Testing a local energy checked on a grid for a quartic-plus-sextic potential in five dimensions

(a) A particle in five dimensions has H = −∇² + V with V = 4r⁶ + 9r⁴ (ħ²/2m = 1). E₀ is its lowest energy. The ground state has no node, so work among radial states. Here ∇²ψ = ψ″ + 4ψ′/r, with weight r⁴. Let C be the least value of Hξ/ξ at r = 1/2, 1, 3/2 and 2, where ξ > 0 has −ξ′/ξ = 4r. Prove or refute the claim E₀ ≥ C.
(b) A particle in five dimensions has H = −∇² + V with V = 4r⁶ + 9r⁴ (ħ²/2m = 1). E₀ is its lowest energy with angular momentum ℓ = 1. Writing ψ = rYf(r), with Y a spherical harmonic, makes f a radial function in 7 dimensions, with ∇²f = f″ + 6f′/r and weight r⁶. Let C be the least value of Hξ/ξ at r = 1/2, 1, 3/2 and 2, where ξ > 0 stands for f and has −ξ′/ξ = r³ + 4r. Prove or refute the claim E₀ ≥ C.
(c) A particle in five dimensions has H = −∇² + V with V = 4r⁶ + 9r⁴ (ħ²/2m = 1). E₀ is its lowest energy with angular momentum ℓ = 2. Writing ψ = r²Yf(r), with Y a spherical harmonic, makes f a radial function in 9 dimensions, with ∇²f = f″ + 8f′/r and weight r⁸. Let C be the least value of Hξ/ξ at r = 1/2, 1, 3/2 and 2, where ξ > 0 stands for f and has −ξ′/ξ = 3r² + 2. Prove or refute the claim E₀ ≥ C.

Bounds are rounded outwards (lower ones down, upper ones up). Gaps and percentages come from the rounded numbers as printed.

(a) The local energy is 4r⁶ + 9r⁴ + 20 − 16r², with the values
  r = 1/2: 1/16 + 9/16 − 4 + 20 = 133/8
  r = 1: 4 + 9 − 16 + 20 = 17
  r = 3/2: 729/16 + 729/16 − 36 + 20 = 601/8
  r = 2: 256 + 144 − 64 + 20 = 356
so C = 133/8 = 16.625. But at r = 2/3 it is 256/729 + 16/9 − 64/9 + 20 = 10948/729, which is lower, so Barta's inequality with ξ does not give C.

Take ψ = (1 + 13r²/6)φ with φ = e^(−13r²/4), so that ψ′/φ = −169r³/12 − 13r/6. Averaging over the normalized φ², ⟨rⁿ⁺²⟩/⟨rⁿ⟩ = (n + 5)/13, so ⟨r²⟩ = 5/13, ⟨r⁴⟩ = 35/169, ⟨r⁶⟩ = 315/2197, ⟨r⁸⟩ = 3465/28561 and ⟨r¹⁰⟩ = 3465/28561. Then
  norm = ⟨169r⁴/36 + 13r²/3 + 1⟩ = 35/36 + 5/3 + 1 = 131/36
  kinetic = ⟨28561r⁶/144 + 2197r⁴/36 + 169r²/36⟩ = 455/16 + 455/36 + 65/36 = 6175/144
  potential = ⟨169r¹⁰/9 + 715r⁸/12 + 43r⁶ + 9r⁴⟩ = 385/169 + 63525/8788 + 13545/2197 + 315/169 = 154105/8788
and E₀ ≤ (6175/144 + 154105/8788)/(131/36) < 16.604. That is less than C, so the claim is false.

A valid lower bound. For real W(r), integrating ‖ψ′ + Wψ‖² by parts gives H = A†A + U, with A = d/dr + W and U = V + div W − W², where div W = W′ + 4W/r (it is enough to treat ψ that vanish near r = 0). As A†A ≥ 0, E₀ ≥ inf U, and a number lies under U if the difference can be written with no negative term. With W = br³ + ar, U = (4 − b²)r⁶ + (9 − 2ab)r⁴ + (7b − a²)r² + 5a, and inf U is largest near a = 3.30 and b = 1.66. For W = 5r³/3 + 33r/10,
  div W = 35r²/3 + 33/2 and W² = 25r⁶/9 + 11r⁴ + 1089r²/100
  U = 11r⁶/9 − 2r⁴ + 233r²/300 + 33/2
  U − 329/20 = 11r⁶/9 − 2r⁴ + 233r²/300 + 1/20 = (11/9)r²(r² − 7/8)² + (5/36)(r² − 3/5)² + 109r²/14400 ≥ 0
so E₀ ≥ 329/20 = 16.45.

So 16.450 ≤ E₀ ≤ 16.604, a gap of 0.93% of the zero-point energy. Numerically (uncertified) E₀ ≈ 16.5617. On the same scale the lower bound misses it by 0.67%, and the upper by 0.26%. C = 16.625 lies above the numerical E₀ by 0.38% of that scale.

(b) The local energy is 4r⁶ + 9r⁴ + (9r² + 28) − (r⁶ + 8r⁴ + 16r²) = 3r⁶ + r⁴ − 7r² + 28, with the values
  r = 1/2: 3/64 + 1/16 − 7/4 + 28 = 1687/64
  r = 1: 3 + 1 − 7 + 28 = 25
  r = 3/2: 2187/64 + 81/16 − 63/4 + 28 = 3295/64
  r = 2: 192 + 16 − 28 + 28 = 208
so C = 25. But at r = 4/5 it is 12288/15625 + 256/625 − 112/25 + 28 = 386188/15625, which is lower, so Barta's inequality with ξ does not give C.

For real W(r), integrating ‖f′ + Wf‖² by parts gives H = A†A + U, with A = d/dr + W and U = V + div W − W², where div W = W′ + 6W/r (it is enough to treat f that vanish near r = 0). With W = br³ + ar, U = (4 − b²)r⁶ + (9 − 2ab)r⁴ + (9b − a²)r² + 7a, and inf U is largest near a = 3.63 and b = 1.59. For W = 13r³/8 + 29r/8,
  div W = 117r²/8 + 203/8 and W² = 169r⁶/64 + 377r⁴/32 + 841r²/64
  U = 87r⁶/64 − 89r⁴/32 + 95r²/64 + 203/8
  U − 203/8 = 87r⁶/64 − 89r⁴/32 + 95r²/64 = (87/64)r²(r² − 89/87)² + 43r²/696 ≥ 0
so E₀ ≥ 203/8 = 25.375. That exceeds C, so the claim is true here.

Upper bound. The mean energy of any trial state is at least E₀. The state f = e^(−ar²/2) has ⟨rⁿ⁺²⟩/⟨rⁿ⟩ = (n + 7)/(2a), and kinetic energy 7a/2. So ⟨H⟩ = 7a/2 + 693/(2a³) + 567/(4a²), which has a minimum near a = 5.17, and a = 5 gives E₀ ≤ 35/2 + 693/250 + 567/100 = 12971/500 = 25.942.

A more flexible state does better. Take f = (1 + 7r²/2)φ with φ = e^(−7r²/2), so that f′/φ = −49r³/2. Averaging over the normalized φ², ⟨rⁿ⁺²⟩/⟨rⁿ⟩ = (n + 7)/14, so ⟨r²⟩ = 1/2, ⟨r⁴⟩ = 9/28, ⟨r⁶⟩ = 99/392, ⟨r⁸⟩ = 1287/5488 and ⟨r¹⁰⟩ = 19305/76832. Then
  norm = ⟨49r⁴/4 + 7r² + 1⟩ = 63/16 + 7/2 + 1 = 135/16
  kinetic = ⟨2401r⁶/4⟩ = 4851/32
  potential = ⟨49r¹⁰ + 553r⁸/4 + 67r⁶ + 9r⁴⟩ = 19305/1568 + 101673/3136 + 6633/392 + 81/28 = 4131/64
and E₀ ≤ (4851/32 + 4131/64)/(135/16) = 1537/60 < 25.617.

So 25.375 ≤ E₀ ≤ 25.617, a gap of 0.95% of the height above the bottom of the well. Numerically (uncertified) E₀ ≈ 25.5635. On the same scale the lower bound misses it by 0.74%, and the upper bounds 25.942 and 25.617 by 1.5% and 0.21%. C = 25 lies below the numerical E₀ by 2.2% of that scale.

(c) The local energy is 4r⁶ + 9r⁴ + (30r + 16/r) − (9r⁴ + 12r² + 4) = 4r⁶ − 12r² + 30r − 4 + 16/r, with the values
  r = 1/2: 1/16 − 3 + 15 − 4 + 32 = 641/16
  r = 1: 4 − 12 + 30 − 4 + 16 = 34
  r = 3/2: 729/16 − 27 + 45 − 4 + 32/3 = 3371/48
  r = 2: 256 − 48 + 60 − 4 + 8 = 272
so C = 34. But at r = 4/5 it is 16384/15625 − 192/25 + 24 − 4 + 20 = 521384/15625, which is lower, so Barta's inequality with ξ does not give C.

For real W(r), integrating ‖f′ + Wf‖² by parts gives H = A†A + U, with A = d/dr + W and U = V + div W − W², where div W = W′ + 8W/r (it is enough to treat f that vanish near r = 0). With W = br² + a, U = 4r⁶ + (9 − b²)r⁴ − 2abr² + 10br − a² + 8a/r, and inf U is largest near a = 1.18 and b = 4.30. For W = 17r²/4 + 6/5,
  div W = 85r/2 + 48/(5r) and W² = 289r⁴/16 + 51r²/5 + 36/25
  U = 4r⁶ − 145r⁴/16 − 51r²/5 + 85r/2 − 36/25 + 48/(5r)
  r(U − 141/4) = 4r⁷ − 145r⁵/16 − 51r³/5 + 85r²/2 − 3669r/100 + 48/5 = (r − 2/3)²[r(r − 1)²(4r² + 40r/3 + 303/16) + (3715/216)(r − 11/10)² + 3679r/6480 + 995/2592] + (1/8)(r − 6/5)² + 1279r/72900 + 2/18225 ≥ 0
so E₀ ≥ 141/4 = 35.25. That exceeds C, so the claim is true here.

Upper bound. The state f = e^(−ar²/2) has ⟨rⁿ⁺²⟩/⟨rⁿ⟩ = (n + 9)/(2a), and kinetic energy 9a/2. So ⟨H⟩ = 9a/2 + 1287/(2a³) + 891/(4a²), which has a minimum near a = 5.60, and a = 6 gives E₀ ≤ 27 + 143/48 + 99/16 = 217/6 < 36.17.

So 35.25 ≤ E₀ ≤ 36.17, a gap of 2.6% of the height above the bottom of the well. Numerically (uncertified) E₀ ≈ 35.561. On the same scale the lower bound misses it by 0.87%, and the upper by 1.7%. C = 34 lies below the numerical E₀ by 4.4% of that scale.